Concavity in a coupling for hard-core bosons on a graph of six sites and twelve bonds

The bonds ⟨ij⟩ are 1–2, 1–3, 1–4, 2–3, 2–4, 2–5, 3–4, 3–5, 3–6, 4–5, 4–6, 5–6. N bosons, at most one to a site, have H = Σ [V nᵢnⱼ − t(bᵢ†bⱼ + bⱼ†bᵢ)]. Bound the lowest eigenvalue E(V) over the whole range given, and at its midpoint the ground-state mean O of dH/dV, which is Σ nᵢnⱼ.
  (a) N = 4; t = 2 on 1–2, 1–3, 1–4, 3–6, 4–6, 5–6 and 1 elsewhere; −3 ≤ V ≤ −1
  (b) N = 4; t = 1 on 2–3, 2–4, 3–5, 4–5 and 2 elsewhere; −7 ≤ V ≤ −1
  (c) N = 4; t = 1; −5 ≤ V ≤ −3

Bounds are rounded outwards (lower ones down, upper ones up). Percentages come from the rounded numbers as printed.

(a) No off-diagonal element is positive, so by Perron–Frobenius some ground state is nonnegative and has every symmetry. Up to the site permutations (3 4) and (1 6)(2 5), the amplitudes (with their weights) are ψ₁ on 111100 (2), ψ₂ on 111010 (4), ψ₃ on 111001 (4), ψ₄ on 110011 (1), ψ₅ on 101110 (2), ψ₆ on 101101 (1), ψ₇ on 011110 (1). The weight w counts the configurations that share an amplitude. H is symmetric for the squared norm Σ wψ², and ⟨H⟩ = Σ wψ(Hψ)/Σ wψ². On the amplitudes, H acts as
  (Hψ)₁ = 6Vψ₁ − 2ψ₂ − 4ψ₃ − ψ₅
  (Hψ)₂ = −ψ₁ + (−1 + 5V)ψ₂ − 2ψ₃ − 2ψ₄ − ψ₅ − 2ψ₇
  (Hψ)₃ = −2ψ₁ − 2ψ₂ + (−2 + 4V)ψ₃ − ψ₄ − 2ψ₅ − ψ₆
  (Hψ)₄ = −8ψ₂ − 4ψ₃ + 3Vψ₄
  (Hψ)₅ = −ψ₁ − 2ψ₂ − 4ψ₃ + 5Vψ₅ − 2ψ₆ − 2ψ₇
  (Hψ)₆ = −4ψ₃ − 4ψ₅ + 5Vψ₆
  (Hψ)₇ = −8ψ₂ − 4ψ₅ + 6Vψ₇

For any positive ψ, the lowest level is a weighted average of the entry-by-entry ratios Hψ/ψ, as the overlap of ψ with that nonnegative ground state shows. So the least ratio is a lower bound (Barta). Barta's bound at the two ends:
  at V = −3, ψ = (25, 28, 20, 20, 32, 22, 53) gives Hψ = (−618, −691, −492, −484, −791, −538, −1306) and E ≥ −24.72
  at V = −1, ψ = (22, 28, 25, 28, 32, 24, 41) gives Hψ = (−320, −410, −366, −408, −468, −348, −598) and E ≥ −205/14 ≥ −14.65
A minimum of linear functions is concave, so in between E lies above the chord through these bounds: E ≥ −9.615 + 5.035V.

The trial state (5, 6, 5, 5, 7, 5, 10) gives
  E ≤ [−390 − 1392 − 1120 − 340 − 938 − 240 − 760 + (300 + 720 + 400 + 75 + 490 + 125 + 600)V]/(50 + 144 + 100 + 25 + 98 + 25 + 100) = (−5180 + 2710V)/542,
so −19.685 ≤ E(−2) ≤ −19.55. The midpoint's ground state is a trial state at both ends, so E(midpoint ± s) ≤ E(midpoint) ± sO. Thus (−14.65 + 19.55) ≤ O ≤ (−19.55 + 24.72), or 4.900 ≤ O ≤ 5.170. Numerically (uncertified) E(−2) ≈ −19.560 and O ≈ 5.019, so the range is 5.4% of |O|.

(b) Now
  (Hψ)₁ = 6Vψ₁ − 2ψ₂ − 4ψ₃ − 2ψ₅
  (Hψ)₂ = −ψ₁ + (−2 + 5V)ψ₂ − 2ψ₃ − 2ψ₄ − ψ₅ − 2ψ₇
  (Hψ)₃ = −2ψ₁ − 2ψ₂ + (−4 + 4V)ψ₃ − ψ₄ − 2ψ₅ − ψ₆
  (Hψ)₄ = −8ψ₂ − 4ψ₃ + 3Vψ₄
  (Hψ)₅ = −2ψ₁ − 2ψ₂ − 4ψ₃ + 5Vψ₅ − 2ψ₆ − 2ψ₇
  (Hψ)₆ = −4ψ₃ − 4ψ₅ + 5Vψ₆
  (Hψ)₇ = −8ψ₂ − 4ψ₅ + 6Vψ₇

Barta's bound at the two ends:
  at V = −7, ψ = (28, 20, 11, 8, 23, 12, 53) gives Hψ = (−1306, −935, −514, −372, −1075, −556, −2478) and E ≥ −2478/53 ≥ −46.76
  at V = −1, ψ = (34, 39, 40, 38, 45, 32, 51) gives Hψ = (−532, −610, −626, −586, −697, −500, −798) and E ≥ −15.65
The chord gives E ≥ −10.465 + 5.185V.

The trial state (7, 7, 5, 4, 8, 5, 13) gives
  E ≤ [−700 − 2044 − 1460 − 304 − 1344 − 260 − 1144 + (588 + 980 + 400 + 48 + 640 + 125 + 1014)V]/(98 + 196 + 100 + 16 + 128 + 25 + 169) = (−7256 + 3795V)/732,
so −31.205 ≤ E(−4) ≤ −30.65. The ends then give (−15.65 + 30.65)/3 ≤ O ≤ (−30.65 + 46.76)/3, or 5.000 ≤ O ≤ 5.370. Numerically E(−4) ≈ −30.656 and O ≈ 5.201, so the range is 7.1% of |O|.

(c) Now
  (Hψ)₁ = 6Vψ₁ − 2ψ₂ − 2ψ₃ − ψ₅
  (Hψ)₂ = −ψ₁ + (−1 + 5V)ψ₂ − ψ₃ − ψ₄ − ψ₅ − ψ₇
  (Hψ)₃ = −ψ₁ − ψ₂ + (−2 + 4V)ψ₃ − ψ₄ − ψ₅ − ψ₆
  (Hψ)₄ = −4ψ₂ − 4ψ₃ + 3Vψ₄
  (Hψ)₅ = −ψ₁ − 2ψ₂ − 2ψ₃ + 5Vψ₅ − ψ₆ − ψ₇
  (Hψ)₆ = −4ψ₃ − 2ψ₅ + 5Vψ₆
  (Hψ)₇ = −4ψ₂ − 2ψ₅ + 6Vψ₇

Barta's bound at the two ends:
  at V = −5, ψ = (35, 20, 10, 7, 22, 12, 53) gives Hψ = (−1132, −647, −316, −225, −710, −384, −1714) and E ≥ −32.35
  at V = −3, ψ = (43, 33, 21, 18, 37, 25, 60) gives Hψ = (−919, −707, −450, −378, −791, −533, −1286) and E ≥ −643/30 ≥ −21.44
The chord gives E ≥ −5.075 + 5.455V.

The trial state (9, 6, 3, 2, 6, 4, 13) gives
  E ≤ [−432 − 936 − 396 − 72 − 528 − 96 − 468 + (972 + 720 + 144 + 12 + 360 + 80 + 1014)V]/(162 + 144 + 36 + 4 + 72 + 16 + 169) = (−2928 + 3302V)/603,
so −26.895 ≤ E(−4) ≤ −26.75. The ends then give (−21.44 + 26.75) ≤ O ≤ (−26.75 + 32.35), or 5.310 ≤ O ≤ 5.600. Numerically E(−4) ≈ −26.773 and O ≈ 5.456, so the range is 5.3% of |O|.